Temple's bound with a proved gap for a 12-site piece of the triangular lattice in the Hubbard model

The sites, with one orbital each, lie on a triangular grid:

 1   2   3   4       5
   6   7       8   9
    10  11  12

The 17 nearest-neighbour bonds are 1–2–3–4, 6–7, 8–9, 10–11–12, 1–6, 2–6, 2–7, 3–7, 4–8, 5–9, 6–10, 7–10, 7–11 and 8–12. The Hamiltonian is H = −t Σ hᵢⱼ + U Σ nᵢ↑nᵢ↓, where hᵢⱼ = Σσ (c†ᵢσ cⱼσ + h.c.) hops along a bond. Here t = 1 and U = 2, so energies are in units of t.

With six electrons and total spin 0, this finite lattice model has 15,730 multiplets, with energies E₀ ≤ E₁ ≤ …. We bound E₀ from both sides, using only products of the Hamiltonian with vectors.

Bounds are rounded outwards: lower ones (including Temple's ρ) down, and upper ones (the mean energies) up. Differences and percentages come from the printed numbers.

Temple's inequality says that a state with mean energy m and variance σ² gives E₀ ≥ m − σ²/(ρ − m), provided that m < ρ ≤ E₁. It follows from ⟨(H − E₀)(H − ρ)⟩ ≥ 0. A Ritz value for E₁ is an upper bound, so it can't serve as ρ. But the repulsion is positive, so no level Eⱼ falls as U grows, and at U = 0 all are known. The one-electron levels are −3.4982, −1.9538, −1.5146, −1.0480, −0.6180, −0.0271, 0.5976, 1, 1.4629, 1.6180, 1.7361 and 2.2451. Listing their occupations from the lowest up, the free singlets begin:

level | occupations | energy
E₀ | 222 | −13.9332
E₁ | 2211 | −13.4666
E₂ | 22101 | −13.0366
E₃ | 2121 | −13.0274
E₄ | 2202 | −13.0000
E₅ | 21201 | −12.5974
E₆ | 22011 | −12.5700
E₇ | 2112 | −12.5608
E₈ | 221001 | −12.4457
E₉ | 22002 | −12.1400

The free E₁ gives ρ = −13.467, but at U = 2 the best trial state has m = −12.6115752, which is above it. So start from E₉ ≥ −12.141 and raise U in steps, with the start and the steps planned from the numerical low spectrum up to the final U. Eⱼ ≥ x means that at most j levels lie below x, so finding i of them in a window under x leaves at most j − i below the window, there and at all larger U. Residuals verify each value to 10⁻⁴ (0.5 s in all, without the planning).

U | known | eigenvalues found below that | conclusion
0.3 | E₉ ≥ −12.141 | −12.1801 | E₈ ≥ −12.181
0.45 | E₈ ≥ −12.181 | −12.1939, −12.2245, −12.2458 | E₅ ≥ −12.246
0.95 | E₅ ≥ −12.246 | −12.2795, −12.3484, −12.3828 | E₂ ≥ −12.383
1.7 | E₂ ≥ −12.383 | −12.4030 | E₁ ≥ −12.404

So ρ = −12.404 is valid at U = 2, whereas such a chain from E₅ or E₈ is estimated to end near −12.72 or −12.61. The trial states are Lanczos vectors grown from the free ground singlet, which has Σ⟨nᵢ↑nᵢ↓⟩ = 0.0244 + 0.1044 + 0.0483 + 0.0558 + 0.0030 + 0.0510 + 0.0767 + 0.1469 + 0.0386 + 0.0830 + 0.1551 + 0.0602 = 0.8474, and so m ≈ −13.9332 + 2×0.8474. The tridiagonal matrix begins with −12.24, −5.06, −3.33, −1.33, −0.05 on its diagonal and 1.47, 3.00, 5.35, 5.78 beside it. Lehmann's bound is Temple's for the vector of the same Krylov space that makes it highest. Widths are shares of the 0.374 that m gains in all.

Lanczos steps | m ≥ E₀ | σ² | ρ − m | Temple | width | Lehmann | width
0 | −12.238 | 2.17 | −0.166 | no bound | – | no bound | –
1 | −12.5295 | 0.338 | 0.1255 | −15.23 | 722% | −14.96 | 650%
2 | −12.571 | 0.1454 | 0.167 | −13.45 | 235% | −13.17 | 160%
3 | −12.589 | 0.0797 | 0.185 | −13.02 | 115% | −12.83 | 64%
4 | −12.599 | 0.0521 | 0.195 | −12.87 | 72% | −12.73 | 35%
6 | −12.607 | 0.0147 | 0.203 | −12.680 | 20% | −12.640 | 8.8%
8 | −12.6102 | 0.00502 | 0.2062 | −12.635 | 6.6% | −12.6199 | 2.6%
10 | −12.61108 | 0.00150 | 0.20708 | −12.6184 | 2.0% | −12.6140 | 0.78%
12 | −12.61137 | 0.000564 | 0.20737 | −12.6141 | 0.73% | −12.61236 | 0.26%
15 | −12.611508 | 0.000132 | 0.207508 | −12.61215 | 0.17% | −12.61173 | 0.059%
20 | −12.611566 | 0.000036 | 0.207566 | −12.61174 | 0.047% | −12.611599 | 0.0088%
25 | −12.6115752 | 0.0000010 | 0.2075752 | −12.611581 | 0.0016% | −12.611578 | 0.00075%

Taking E₀ ≈ −12.6115752, after four steps the upper bound is off by 0.013 and Temple's by 0.26. The inequality allows the admixed states to sit at ρ, 0.208 above E₀, while their typical excitation energy σ²/(m − E₀) is 0.0521/0.013 ≈ 4.0. The numerical E₁ ≈ −12.263 in place of ρ would narrow Temple's last bracket by a factor of 1.68. Temple's last bound is −12.611581, and Lehmann's best gives −12.611578 ≤ E₀ ≤ −12.6115752. This singlet is nondegenerate, with the next at least 0.2075752 higher.